Is there a complete gap above band 2 of an orthorhombic lattice with space group Pmma?

An atom in the infinite continuum has H = −∇² + V with

V = −1.5 cos y + sin x sin z − 1.5 cos y cos z.

The coordinates are the phases bᵢ·r of the cell's reciprocal basis, so ∇² = ∂x² + 1.5∂y² + 2∂z², with energies in units of ħ²b₁²/2m. Reciprocal vectors G = (h, j, l) have integer entries, and |G|² = h² + 1.5j² + 2l². Bound Δ = min E₃(k) − max E₂(k), over the whole Brillouin zone of the primitive cell.

Bounds are rounded outwards (lower ones down, upper ones up), and squared distances are rounded up. Percentages and bounds on Δ come from the printed numbers, unless marked “before rounding” or “by slope”.

Term by term V ≥ −(1.5×1 + 1×1 + 1.5×1) = −4, and subdividing the cell proves V ≥ v = −3.31. Treated as separate oscillators (uncertified), the wells give Δ ≈ 1.1.

well at (in units of π) | per primitive cell | V | curvatures κ | quanta √(2κ) | lowest level
(3/2, 0, 0.19) | 2 | −3.30 | 0.555, 3.61, 4.12 | 1.05, 2.69, 2.87 | 0.01

Symmetry and time reversal leave 1/8 of the zone, a polyhedron with corners Γ = (0, 0, 0), X = (1/2, 0, 0), Y = (0, 1/2, 0), Z = (0, 0, 1/2), S = (1/2, 1/2, 0), U = (1/2, 0, 1/2), T = (0, 1/2, 1/2) and R = (1/2, 1/2, 1/2), where |k|² ≤ 9/8. Plane waves up to a cutoff give upper bounds. On the rest H(k) ≥ d(G) = (|G| − |k|max)² − 3.31. If every d exceeds 1.3, subtracting Σ V|G⟩⟨G|V/(d − 1.3) over them (Schur) gives a lower matrix, whose levels below 1.3 are lower bounds at every k. Where a coarse search puts the edges, the two matrices give:

G² up to | waves | least d | E₂ at (0, 1/2, 1/4) | E₃ at Γ
4.5 | 29 | (√5.5 − 1.06)² − 3.31 ≈ −1.7 | ≤ 0.190, no lower bound | ≤ 0.241, no lower bound
9 | 71 | (√9.5 − 1.06)² − 3.31 ≈ 0.8 | ≤ 0.059, no lower bound | ≤ 0.169, no lower bound
15.5 | 149 | (√16 − 1.06)² − 3.31 ≈ 5.3 | [0.0336, 0.0385] | [0.1629, 0.1646]
23.5 | 273 | (√24 − 1.06)² − 3.31 ≈ 11.4 | [0.03660, 0.03672] | [0.164074, 0.164090]

With 273 waves, the symmetry points and corners (not all listed) show that Δ ≤ 0.165 − 0.031 = 0.134:

k | levels for V = 0 | lower bands, roughly | E₂ | E₃
Γ | 0, 1 (×2) | −0.88 | [−0.003, −0.002] | [0.164, 0.165]
X | 1/4 (×2), 7/4 (×4) | −0.64 | [−0.643, −0.642] | [1.176, 1.177]
Y | 3/8 (×2), 11/8 (×4) | −0.85 | [0.031, 0.032] | [0.195, 0.196]
Z | 1/2 (×2), 3/2 (×4) | −0.71 | [−0.071, −0.070] | [0.346, 0.347]
S | 5/8 (×4) | −0.61 | [−0.611, −0.610] | [0.954, 0.956]

In between, use that H(k) − |k|² is affine in k. Cut the domain into six cells and freeze the two lowest states of each centre. Their top Ritz value is at least E₂ and convex in k, so the corners prove E₂ ≤ 0.476:

corners | top Ritz value there
Γ, Z, T, R | 0.476, 0.154, 0.220, −0.122
Γ, Z, U, R | 0.346, 0.193, −0.348, −0.128
Γ, Y, T, R | 0.363, 0.213, 0.318, −0.170
Γ, Y, S, R | 0.297, 0.146, −0.546, −0.136
Γ, X, U, R | 0.166, −0.520, −0.287, −0.067
Γ, X, S, R | 0.179, −0.535, −0.487, −0.083

For E₃, cut the domain afresh, and in each cell add to the lower matrix a large multiple of the projector on the centre's two lowest states. That has rank two, so the least eigenvalue μ is still at most E₃. For any point c, μ − |k − c|² is concave in k, so its least value at the corners bounds the whole cell. With rounded entries this gives E₃ ≥ −0.088:

corners | μ there | c | squared distance to c | least difference
Γ, Z, T, R | 0.125, 0.254, 0.282, 0.372 | (0.16, 0.21, 0.21) | 0.180, 0.260, 0.320, 0.410 | −0.055
Γ, Z, U, R | 0.098, 0.168, 0.376, 0.465 | (0.13, 0.13, 0.21) | 0.131, 0.211, 0.331, 0.511 | −0.046
Γ, Y, T, R | 0.114, 0.147, 0.205, 0.354 | (0.1, 0.23, 0.22) | 0.187, 0.217, 0.277, 0.427 | −0.073
Γ, Y, S, R | 0.093, 0.126, 0.929, 0.336 | (0.18, 0.23, 0.18) | 0.177, 0.207, 0.277, 0.417 | −0.084
Γ, X, U, R | 0.088, 1.137, 0.326, 0.410 | (0.18, 0.18, 0.18) | 0.146, 0.216, 0.356, 0.461 | −0.058
Γ, X, S, R | 0.088, 1.165, 0.868, 0.345 | (0.19, 0.19, 0.19) | 0.163, 0.223, 0.313, 0.433 | −0.088

Conversely, E₂ ≥ 0.0381 at (0, 1/2, 3/16), found by the bisection below, and E₃ ≤ 0.164090 at Γ, so Δ ≤ 0.125990. The slack is the distance to that, as a share of its size. Now bisect the worst cell repeatedly, each half keeping its parent's bound if that is better. Here the corner values and distances aren't rounded. For comparison, the last column uses only that √(E + 3.31) has slope at most 1 in k, with at least as many cells.

cells | max E₂ ≤ | min E₃ ≥ | Δ ≥ | slack | time | Δ ≥, by slope
6 + 6 | 0.476 | −0.082 | −0.558 | 543% | 0.3 s | −4.193
8 + 8 | 0.363 | −0.072 | −0.435 | 445% | 0.4 s | −3.788
40 + 40 | 0.139 | 0.111 | −0.028 | 122% | 3.7 s | −1.839
200 + 200 | 0.069 | 0.155 | 0.086 | 32% | 20 s | −0.885
800 + 800 | 0.0418 | 0.1640 | 0.1222 | 3.0% | 77 s | −0.410

So 0.1222 ≤ Δ ≤ 0.125990, and the gap is complete. Before rounding, the cutoff's uncertainty in the two levels behind the upper bound makes up 2.9% of this interval. Discarding the cells whose bounds rule them out puts the minimum within 0.33 of Γ, up to symmetry. The symmetry points and corners alone overestimate Δ by at least 0.164 − 0.032 − 0.126 = 0.006. The oscillator estimate is about 8.7 to 9.0 times the gap.

The same proof at other depths gives:

V scaled by | max E₂ | min E₃ | Δ
0.25 | [1.015, 1.031] | [0.621, 0.632] | [−0.410, −0.383]
0.5 | [0.807, 0.821] | [0.639, 0.657] | [−0.182, −0.150]
0.75 | [0.470, 0.492] | [0.499, 0.507] | [0.007, 0.037]
1 | [0.0381, 0.0418] | [0.1640, 0.164090] | [0.1222, 0.125990]

The gap opens between 0.5 and 0.75 times this depth.